Random springs in a harmonic body-centred cubic lattice: the zero-point energy

Atoms of mass 1 on the infinite body-centred cubic lattice have one displacement x each. A site has 8 neighbours. A bond costs ½K(x_i − x_j)², with K = 1, and each site has a tether x². Independently, with probability 1/2, each bond has its stiffness multiplied by 1/9.
Bound the quantum ground-state energy per atom, e, with ħ = 1.

Bounds and ranges, including those in percent, are rounded outwards (lower ends down, upper ends up). Gaps and other percentages come from the printed bounds.

Let ξ = 1 or 1/9 be the factor on a bond's stiffness, so that ξ_k = ⟨ξᵏ⟩ = 5/9, 41/81, 365/729, 3281/6561. With D the force-constant matrix in mass-weighted coordinates, e = ½ tr √D per atom. This is 1.563624 to 1.563625 if every ξ = 1, and 0.848563 to 0.848564 if every ξ = 1/9. It is jointly concave in the ξ's and, as a trace norm, jointly convex in their square roots. By Jensen's inequality, the uniform crystal with ξ = 5/9 gives e ≤ 1.2592, and that with ξ = 4/9 = ⟨√ξ⟩² gives e ≥ 1.1704. Raising one ξ lowers D^(−1/2), and with it the slope of e in any other, so e is also concave in the probability. Two pure domains thus give e ≥ 1/2 × 1.563624 + 1/2 × 0.848563 ≥ 1.2060.

At most μ₀ = 1 mode per atom can have ω > 0. The moments μ_k = tr Dᵏ per atom are sums over closed walks on the springs. Staying on one has the weight K(1/m_i + 1/m_j), and stepping to another at the same atom ±K/m (a tether is a spring with one end fixed). Using one bond j times brings a factor ξ_j:
μ₁ = 2 + 8ξ₁ = 58/9
μ₂ = 4 + 32ξ₁ + 16ξ₂ + 56ξ₁² = 3820/81
μ₃ = 8 + 96ξ₁ + 96ξ₂ + 336ξ₁² + 32ξ₃ + 336ξ₁ξ₂ + 336ξ₁³ = 278296/729
μ₄ = 16 + 256ξ₁ + 384ξ₂ + 1344ξ₁² + 256ξ₃ + 2688ξ₁ξ₂ + 2688ξ₁³ + 64ξ₄ + 896ξ₁ξ₃ + 504ξ₂² + 4144ξ₁²ξ₂ + 1776ξ₁⁴ = 7303096/2187

Now 2e sums ω over the modes, and μ_k sums ω²ᵏ. By Hölder's inequality, e ≤ ½√(μ₀μ₁) ≤ 1.2693 and e ≥ ½√(μ₁³/μ₂) ≥ 1.1911. Polynomials that are nonnegative for ω ≥ 0 and have no odd power beyond ω, summed over the modes, do better:
(ω − 2)²(ω − 3)²(ω² + 10ω + 31) = ω⁶ − 32ω⁴ + 583ω² − 1500ω + 1116 ≥ 0, so 3000e ≤ 1116μ₀ + 583μ₁ − 32μ₂ + μ₃, or e ≤ 1.2486.
ω(ω − 2)²(ω − 3)²(31ω³ + 310ω² + 1111ω + 1500) = 31ω⁸ − 842ω⁶ + 8623ω⁴ − 50004ω² + 54000ω ≥ 0, so 108000e ≥ 50004μ₁ − 8623μ₂ + 842μ₃ − 31μ₄, or e ≥ 1.2360.

Such polynomials with n double roots need the moments up to μ_2n, and the best roots are Gauss nodes. The moments are exact, from an expansion in the fluctuations of ξ with the listed number of terms.
n | μ_2n/μ_(2n−1) | terms | e ≥ | e ≤ | gap/upper bound | seconds from n − 1 to n
2 | 8.75 | 471 | 1.2409 | 1.2485 | 0.61% | 0.006
3 | 9.73 | 8127 | 1.24643 | 1.24741 | 0.079% | 0.04
4 | 10.4 | 136135 | 1.247166 | 1.247317 | 0.012% | 0.7
5 | 10.9 | 2242047 | 1.247280 | 1.247306 | 0.0021% | 17
In all, 1.247280 ≤ e ≤ 1.247306.

The random mixture lies 3.414% to 3.418% above two pure domains. At other probabilities, with n = 4:
probability | μ₁ | μ₂ | e ≥ | e ≤ | excess over domains
0.1 | 418/45 | 21164/225 | 1.504945 | 1.505169 | 0.85% to 0.88%
0.25 | 74/9 | 2020/27 | 1.413141 | 1.413339 | 2.04% to 2.06%
0.75 | 14/3 | 676/27 | 1.060895 | 1.060977 | 3.267% to 3.276%
0.9 | 3.6 | 3244/225 | 0.937022 | 0.937054 | 1.842% to 1.847%